The one-dimensional soft-Coulomb model of [He–H–H]²⁺

Two electrons on a continuous line repel by w(r) = 1/√(r² + 1), in atomic units. Fixed nuclei of charges 2, 1 and 1 at x = −4, 0 and 4 attract each with v(x) = −2/√((x + 4)² + 1) − 1/√(x² + 1) − 1/√((x − 4)² + 1). E is the lowest singlet, and E′ the lowest triplet. Nuclear repulsion is not included.

Bounds, including those on v, orbital energies and Onsager's cost, are rounded outwards (lower ones down, upper ones up). Gaps and the percentage recovered come from the printed numbers.

Cutting the line at ±12 with Neumann conditions can only lower E, and v ≥ −0.394 outside. With one or two electrons out there, their repulsion dropped and the rest bounded as below, the energy is at least −1.871 − 0.394 = −2.265 or −2 × 0.394 = −0.788. So a lower bound for |x| < 12 holds on the whole line, up to −2.265.

At the nuclei, v(−4) = −2 − 1/√17 − 1/√65 = −2.367, v(0) = −2/√17 − 1 − 1/√17 = −1.728 and v(4) = −2/√65 − 1/√17 − 1 = −1.491. Inside the cuts, orbitals 1 to 4 have energies of at least −1.871, −1.450, −1.216, −1.093. Dropping w gives E ≥ −2 × 1.871 = −3.742.

Onsager: w is positive definite, so the two electrons with countercharges 1.1, 0.5 and 0.2 at −4, 0 and 4 have energy ≥ 0, self-terms included. In place of their repulsion, v becomes −0.9/√((x + 4)² + 1) − 0.5/√(x² + 1) − 0.8/√((x − 4)² + 1), at a cost of ½(2 + 1.1² + 0.5² + 0.2²)w(0) + 0.65w(4) + 0.22w(8) ≤ 1.935. The new levels inside the cuts give E ≥ −2 × 0.848 − 1.935 = −3.631, recovering 17% of w's effect (about 0.648).

A preliminary trial state gives E ≤ −3.09. Bazley's inequality w ≥ P[P(w + c)⁻¹P]⁻¹P − c holds for any projection P and shift c > 0. If P keeps the orbital products with energy under the cutoff −3.09 + c, all others stay at or above −3.09, and a finite matrix gives the bound. For the orbitals (1,1) alone, ⟨w⟩ ≈ 0.741 would become 1/1.204 − 0.15 ≈ 0.681 at c = 0.15. The cutoff −2.94 keeps (1,1), (1,2), (1,3) and (1,4), where 1/(w + 0.15) ≈ [[1.204, −0.175, −0.013, −0.072], [−0.175, 2.200, −0.493, 0.246], [−0.013, −0.493, 2.855, 0.811], [−0.072, 0.246, 0.811, 2.227]]. From unrounded entries and orbital energies, H becomes [[−3.049, 0.068, 0.011, 0.015], [0.068, −2.974, 0.113, −0.094], [0.011, 0.113, −2.820, −0.164], [0.015, −0.094, −0.164, −2.593]], which gives −3.103. The best trial state's main configurations in the first eight orbitals have these uncertified weights.
orbitals | energy | in that matrix's lowest state | in the best trial state
(1,1) | −2 × 1.871 = −3.742 | 0.5895 | 0.5050
(1,2) | −1.871 − 1.450 = −3.321 | 0.3762 | 0.4337
(1,3) | −1.871 − 1.216 = −3.087 | 0.0274 | 0.0357
(2,2) | −2 × 1.450 = −2.900 | left out | 0.0109
(1,4) | −1.871 − 1.093 = −2.964 | 0.0069 | 0.0073
(2,3) | −1.450 − 1.216 = −2.666 | left out | 0.0023
(2,4) | −1.450 − 1.093 = −2.543 | left out | 0.0020
all others | – | under 0.0005 | 0.0031

Rayleigh–Ritz with walls at ±12 gives upper bounds, and gaps are relative to w's effect, 0.648.
c | cutoff | Neumann states | lower | upper | gap | time
0.15 | −2.94 | 4 | −3.103 | −3.077 | 4.0% | 50 ms
0.7 | −2.39 | 10 | −3.0953 | −3.0915 | 0.59% | 50 ms
1.5 | −1.59 | 33 | −3.09431 | −3.09351 | 0.12% | 60 ms
3 | −0.09 | 103 | −3.09408 | −3.09391 | 0.026% | 60 ms
10 | 6.91 | 440 | −3.0940349 | −3.0940315 | 0.00052% | 0.38 s
At the fixed cutoff −0.09, c = 0.15 gives −3.094760, c = 1.5 gives −3.094194, c = 3 gives −3.094080 and c = 3.3 gives only the omitted states' −0.09 − 3.3 = −3.39. Altogether −3.0940349 ≤ E ≤ −3.0940315.

The same method encloses the other state.
state | bound without w (inside the cuts) | main orbitals and weight | lower | upper | minus E
lowest triplet | −3.321 | (1,2), 88% | −3.050945 | −3.050925 | [0.0430865, 0.0431099]

Moving the three nuclei gives:
spacings | nuclear repulsion | that plus E | E′ − E
3, 3 | 3w(3) + 2w(6) = 1.2775 | [−2.14256, −2.14255] | [0.08465, 0.08467]
3.5, 3.5 | 3w(3.5) + 2w(7) = 1.1070 | [−2.12998, −2.12997] | [0.05930, 0.05933]
4, 4 | 3w(4) + 2w(8) = 0.97567634 | [−2.1183586, −2.1183551] | [0.0430865, 0.0431099]
4.5, 4.5 | 3w(4.5) + 2w(9) = 0.8717 | [−2.10932, −2.10931] | [0.03209, 0.03212]
5.5, 5.5 | 3w(5.5) + 2w(11) = 0.7177 | [−2.10029, −2.10027] | [0.01933, 0.01936]
The total rises at each step outwards.